A particle in a polyomino of 22 squares

· · · · · A · · · ·
B · C D E F G · · ·
H I J K L M N O P Q
R · S T U · · V · ·

A to V are unit squares. Bound the lowest eigenvalue λ of the continuum −∇² in the lettered region, with ψ = 0 on its walls. How is the kinetic energy shared between the directions?

Bounds, including the ranges in percent, are rounded outwards (lower ones down, upper ones up). Gaps and those ranges come from the printed bounds.

Enlarging the region lowers λ, so the enclosing 10×4 box gives λ ≥ π²(1/100 + 1/16) ≥ 0.7155. Rounding it into a disc of the same area 22 also lowers it (Faber–Krahn), so λ ≥ 2.4048²π/22 ≥ 0.8258. Along a wall-to-wall chord of length ℓ, the kinetic energy is at least π²/ℓ² per unit probability. Summed over the axis-parallel chords through a point, 1/ℓ² is 1/100 + 1/9 = 109/900 in H, J, K, L and M; 1/25 + 1/9 = 34/225 in C, D, E and F; 1/9 + 1/9 = 2/9 in S, T and U; 1/100 + 1/4 = 13/50 in N and O; 1/25 + 1/4 = 29/100 in G; 1/100 + 1 = 101/100 in I, P and Q; and no less in A, B, R and V. So λ ≥ 109π²/900 ≥ 1.195.

The inscribed 3×3 rectangle CDEJKLSTU gives λ ≤ 2π²/9 ≤ 2.194. A better trial state mixes the normalized ground states of two rectangles, each extended by zero: u₁ on CDEJKLSTU (3×3, level 2.194) and u₂ on CDEFGJKLMN (5×2, level 2.863). Where they overlap, (∫uᵢuⱼ, ∫∇uᵢ·∇uⱼ) is (0.593, 0.886) for u₁u₂. These are rounded to the safe side, and ψ = 5u₁ + 2u₂ has ∫ψ² ≥ 40.86 and ∫|∇ψ|² ≤ 84.022, so λ ≤ 2.057.

Hersch's method gives each shared edge its own number p, and adds p∫ψ² over that edge to the energy on one side and −p∫ψ² on the other, which changes nothing in total. Each square then separates into intervals with these Robin coefficients at their ends (∞ at walls), and λ is at least the lowest square's level. The table gives each interval's two coefficients and its ground state, with rounded constants and coordinates measured within the square, and adds up the exact levels, each rounded down.

square | x ends: ground state | y ends: ground state | level ≥
A | (∞, ∞): sin(πx) | (−2.86, ∞): sinh(2.84(1−y)) | 9.869 − 8.069 = 1.800
B | (∞, ∞): sin(πx) | (−2.86, ∞): sinh(2.84(1−y)) | 9.869 − 8.069 = 1.800
C | (∞, −0.56): sin(1.10x) | (−0.81, ∞): sin(0.741(1−y)) | 1.209 + 0.548 = 1.757
D | (0.56, 0.06): cos(0.734x − 0.65) | (−0.56, ∞): sin(1.10(1−y)) | 0.538 + 1.209 = 1.747
E | (−0.06, 0.2): cos(0.350x + 0.17) | (−0.39, ∞): sin(1.27(1−y)) | 0.122 + 1.622 = 1.744
F | (−0.2, 1.27): sin(0.771(1−x) + 0.55) | (−0.15, 2.86): sin(1.07(1−y) + 0.36) | 0.594 + 1.151 = 1.745
G | (−1.27, ∞): sinh(0.925(1−x)) | (0.07, ∞): sin(1.61(1−y)) | −0.856 + 2.605 = 1.749
H | (∞, −1.6): sinh(1.43x) | (2.86, 2.86): cos(1.95y − 0.97) | −2.031 + 3.788 = 1.757
I | (1.6, −2.84): cosh(2.85x + 0.64) | (∞, ∞): sin(πy) | −8.097 + 9.869 = 1.772
J | (2.84, −0.59): sin(0.570x + 0.20) | (0.82, 0.81): cos(1.20y − 0.60) | 0.325 + 1.430 = 1.755
K | (0.59, 0.17): cos(0.824x − 0.62) | (0.62, 0.56): cos(1.04y − 0.54) | 0.679 + 1.071 = 1.750
L | (−0.17, 0.99): cos(0.713x + 0.23) | (1.09, 0.39): cos(1.11y − 0.78) | 0.507 + 1.237 = 1.744
M | (−0.99, 0.93): cosh(1.00(1−x) + 1.7) | (∞, 0.15): sin(1.66y) | −1.000 + 2.758 = 1.758
N | (−0.93, 2.05): sinh(0.761(1−x) + 0.39) | (∞, −0.07): sin(1.52y) | −0.579 + 2.325 = 1.746
O | (−2.05, 2.85): sinh(2.04(1−x) + 0.90) | (2.86, ∞): sin(2.44(1−y)) | −4.156 + 5.934 = 1.778
P | (−2.85, 2.86): sinh(2.85(1−x) + 3.2) | (∞, ∞): sin(πy) | −8.123 + 9.869 = 1.746
Q | (−2.86, ∞): sinh(2.84(1−x)) | (∞, ∞): sin(πy) | −8.069 + 9.869 = 1.800
R | (∞, ∞): sin(πx) | (∞, −2.86): sinh(2.84y) | 9.869 − 8.069 = 1.800
S | (∞, −0.55): sin(1.11x) | (∞, −0.82): sin(0.722y) | 1.234 + 0.520 = 1.754
T | (0.55, 0.21): cos(0.832x − 0.58) | (∞, −0.62): sin(1.03y) | 0.691 + 1.057 = 1.748
U | (−0.21, ∞): sin(1.42(1−x)) | (∞, −1.09): sinh(0.524y) | 2.028 − 0.275 = 1.753
V | (∞, ∞): sin(πx) | (∞, −2.86): sinh(2.84y) | 9.869 − 8.069 = 1.800

Hence λ ≥ 1.744, set by E and L. Subdividing tightens this. Each row below uses the optimal p on its grid for the lower bound, and Rayleigh–Ritz with piecewise biquadratic functions for the upper one. Graded parts grow as 1:3:5:… from both ends.

parts per side | numbers p | functions | lower | upper | gap/upper | time
1 | 27 | 55 | 1.750 | 1.857 | 5.8% | 10 ms
2 equal | 142 | 285 | 1.786 | 1.845 | 3.2% | 20 ms
4 equal | 636 | 1273 | 1.812 | 1.840 | 1.5% | 60 ms
8 equal | 2680 | 5361 | 1.825 | 1.838 | 0.71% | 0.2 s
8 graded | 2680 | 5361 | 1.8303 | 1.8364 | 0.33% | 0.2 s
16 graded | 10992 | 21985 | 1.8344 | 1.8362 | 0.098% | 1.2 s

The certificate's 1.744 closes 86% of the gap between the chords' 1.195 and the upper bound 1.8362.

Let T be the ground state's kinetic energy along the x axis. Multiplying that term by t is the same as dividing lengths along the axis by √t, and the new level is at most 1.8362 + (t − 1)T.

t | lower | upper | hence
0.25 | 1.3203 | 1.3213 | T ≤ 0.688
0.64 | 1.6068 | 1.6089 | T ≤ 0.638
0.81 | 1.7173 | 1.7199 | T ≤ 0.626
1.21 | 1.9536 | 1.9571 | T ≥ 0.559
1.44 | 2.0776 | 2.0816 | T ≥ 0.548
4 | 3.1676 | 3.1755 | T ≥ 0.443

With 1.8344 ≤ λ ≤ 1.8362, T is 30% to 35% of λ along x (the best trial state has 32.3%).